Temple's bound as a function of the coupling for a linear rotor in an axial field

(a) A linear rotor has H = L² + V with V = gP and P = −cos θ + cos³θ, in units of its rotational constant. E₀ is its lowest energy. Enclose E₀ by explicit functions of a small g ≥ 0.
(b) As in (a), with P = −cos θ + 2 cos³θ.
(c) As in (a), with P = −cos θ + 4 cos³θ.

Bounds are rounded outwards (lower ones down, upper ones up). Percentage gaps come from the rounded numbers as printed.

(a) The ground state has no node, so work among functions of θ alone. Here ∇²ψ = ψ″ + ψ′ cot θ, with weight sin θ. Put c = cos θ ∈ [−1, 1].

At g = 0, φ = 1 has energy 0 and the next level is 2. As
  P + 2/5 = c³ − c + 2/5 = (c − 3/5)²(c + 11/10) + (1/10)(c − 1/5)² ≥ 0
the next level stays at or above 2 − 2g/5. Averaging over the normalized measure, ⟨cⁿ⁺²⟩/⟨cⁿ⟩ = (n + 1)/(n + 3) and odd moments vanish, so ⟨c²⟩ = 1/3, ⟨c⁴⟩ = 1/5, ⟨c⁶⟩ = 1/7, ⟨c⁸⟩ = 1/9, ⟨c¹⁰⟩ = 1/11 and ⟨c¹²⟩ = 1/13. Then
  ⟨P⟩ = ⟨c³ − c⟩ = 0
  ⟨P²⟩ = ⟨c⁶ − 2c⁴ + c²⟩ = 1/7 − 2/5 + 1/3 = 8/105
so for g < 5, Temple's inequality puts E₀ between η = 0 and η − (8/105)g²/(2 − 2g/5).

The state ψ = (1 + gh)φ with h = c/4 − c³/12 has ⟨h⟩ = 0 and cancels the first order, leaving (H − η)ψ = g²Rφ with R = Ph = −c⁶/12 + c⁴/3 − c²/4. Here
  ⟨h²⟩ = ⟨c⁶/144 − c⁴/24 + c²/16⟩ = 1/1008 − 1/120 + 1/48 = 17/1260
  ⟨R⟩ = ⟨−c⁶/12 + c⁴/3 − c²/4⟩ = −1/84 + 1/15 − 1/12 = −1/35
  ⟨hR⟩ = ⟨c⁹/144 − 7c⁷/144 + 5c⁵/48 − c³/16⟩ = 0
  ⟨R²⟩ = ⟨c¹²/144 − c¹⁰/18 + 11c⁸/72 − c⁶/6 + c⁴/16⟩ = 1/1872 − 1/198 + 11/648 − 1/42 + 1/80 = 466/405405
So the squared norm is N = 1 + 17g²/1260, and the form of H − η is q = −g²/35. With Δ = 2 − 2g/5, Temple's inequality reads (Δq − g⁴⟨R²⟩)/(ΔN − q) ≤ E₀ − η ≤ q/N while ΔN > q, that is
  (−2g²/35 + 2g³/175 − 466g⁴/405405)/(2 − 2g/5 + g²/18 − 17g³/3150) ≤ E₀ − η ≤ (−g²/35)/(1 + 17g²/1260)
Both sides start with the second-order term −g²/35.

At three couplings, the last bounds on E₀ and their gap as a share of the second-order term are
g | lower | upper | numerical (uncertified) | size of that term | gap
1/2 | −0.0071305 | −0.0071188 | −0.0071203 | 0.00714 | 0.16%
1 | −0.028400 | −0.028191 | −0.028218 | 0.0286 | 0.73%
3 | −0.2589 | −0.2292 | −0.2332 | 0.257 | 12%

(b) At g = 0, φ = 1 has energy 0 and the next level is 2. As
  P + 1 = 2c³ − c + 1 = (c + 1)[(c − 1)² + c²] ≥ 0
the next level stays at or above 2 − g. Averaging over the normalized measure, ⟨cⁿ⁺²⟩/⟨cⁿ⟩ = (n + 1)/(n + 3) and odd moments vanish, so ⟨c²⟩ = 1/3, ⟨c⁴⟩ = 1/5, ⟨c⁶⟩ = 1/7, ⟨c⁸⟩ = 1/9, ⟨c¹⁰⟩ = 1/11 and ⟨c¹²⟩ = 1/13. Then
  ⟨P⟩ = ⟨2c³ − c⟩ = 0
  ⟨P²⟩ = ⟨4c⁶ − 4c⁴ + c²⟩ = 4/7 − 4/5 + 1/3 = 11/105
so for g < 2, Temple's inequality puts E₀ between η = 0 and η − (11/105)g²/(2 − g).

The state ψ = (1 + gh)φ with h = −c³/6 has ⟨h⟩ = 0 and cancels the first order, leaving (H − η)ψ = g²Rφ with R = Ph = c⁴/6 − c⁶/3. Here
  ⟨h²⟩ = ⟨c⁶/36⟩ = 1/252
  ⟨R⟩ = ⟨−c⁶/3 + c⁴/6⟩ = −1/21 + 1/30 = −1/70
  ⟨hR⟩ = ⟨c⁹/18 − c⁷/36⟩ = 0
  ⟨R²⟩ = ⟨c¹²/9 − c¹⁰/9 + c⁸/36⟩ = 1/117 − 1/99 + 1/324 = 71/46332
So the squared norm is N = 1 + g²/252, and the form of H − η is q = −g²/70. With Δ = 2 − g, Temple's inequality reads (Δq − g⁴⟨R²⟩)/(ΔN − q) ≤ E₀ − η ≤ q/N while ΔN > q, that is
  (−g²/35 + g³/70 − 71g⁴/46332)/(2 − g + g²/45 − g³/252) ≤ E₀ − η ≤ (−g²/70)/(1 + g²/252)
Both sides start with the second-order term −g²/70.

At three couplings, the last bounds on E₀ and their gap as a share of the second-order term are
g | lower | upper | numerical (uncertified) | size of that term | gap
1/5 | −0.0005726 | −0.0005713 | −0.0005716 | 0.000571 | 0.23%
1/2 | −0.003624 | −0.003567 | −0.003578 | 0.00357 | 1.6%
1 | −0.01554 | −0.01422 | −0.01439 | 0.0143 | 9.2%

(c) At g = 0, φ = 1 has energy 0 and the next level is 2. As
  P + 3 = 4c³ − c + 3 = (c + 1)[4(c − 1/2)² + 2] ≥ 0
the next level stays at or above 2 − 3g. Averaging over the normalized measure, ⟨cⁿ⁺²⟩/⟨cⁿ⟩ = (n + 1)/(n + 3) and odd moments vanish, so ⟨c²⟩ = 1/3, ⟨c⁴⟩ = 1/5, ⟨c⁶⟩ = 1/7, ⟨c⁸⟩ = 1/9, ⟨c¹⁰⟩ = 1/11 and ⟨c¹²⟩ = 1/13. Then
  ⟨P⟩ = ⟨4c³ − c⟩ = 0
  ⟨P²⟩ = ⟨16c⁶ − 8c⁴ + c²⟩ = 16/7 − 8/5 + 1/3 = 107/105
so for g < 2/3, Temple's inequality puts E₀ between η = 0 and η − (107/105)g²/(2 − 3g).

The state ψ = (1 + gh)φ with h = −c³/3 − c/2 has ⟨h⟩ = 0 and cancels the first order, leaving (H − η)ψ = g²Rφ with R = Ph = −4c⁶/3 − 5c⁴/3 + c²/2. Here
  ⟨h²⟩ = ⟨c⁶/9 + c⁴/3 + c²/4⟩ = 1/63 + 1/15 + 1/12 = 209/1260
  ⟨R⟩ = ⟨−4c⁶/3 − 5c⁴/3 + c²/2⟩ = −4/21 − 1/3 + 1/6 = −5/14
  ⟨hR⟩ = ⟨4c⁹/9 + 11c⁷/9 + 2c⁵/3 − c³/4⟩ = 0
  ⟨R²⟩ = ⟨16c¹²/9 + 40c¹⁰/9 + 13c⁸/9 − 5c⁶/3 + c⁴/4⟩ = 16/117 + 40/99 + 13/81 − 5/21 + 1/20 = 832201/1621620
So the squared norm is N = 1 + 209g²/1260, and the form of H − η is q = −5g²/14. With Δ = 2 − 3g, Temple's inequality reads (Δq − g⁴⟨R²⟩)/(ΔN − q) ≤ E₀ − η ≤ q/N while ΔN > q, that is
  (−5g²/7 + 15g³/14 − 832201g⁴/1621620)/(2 − 3g + 31g²/45 − 209g³/420) ≤ E₀ − η ≤ (−5g²/14)/(1 + 209g²/1260)
Both sides start with the second-order term −5g²/14.

At three couplings, the last bounds on E₀ and their gap as a share of the second-order term are
g | lower | upper | numerical (uncertified) | size of that term | gap
1/15 | −0.0015904 | −0.0015861 | −0.0015872 | 0.00159 | 0.27%
1/6 | −0.010072 | −0.009875 | −0.009918 | 0.00992 | 2.0%
1/3 | −0.0435 | −0.0389 | −0.0396 | 0.0397 | 12%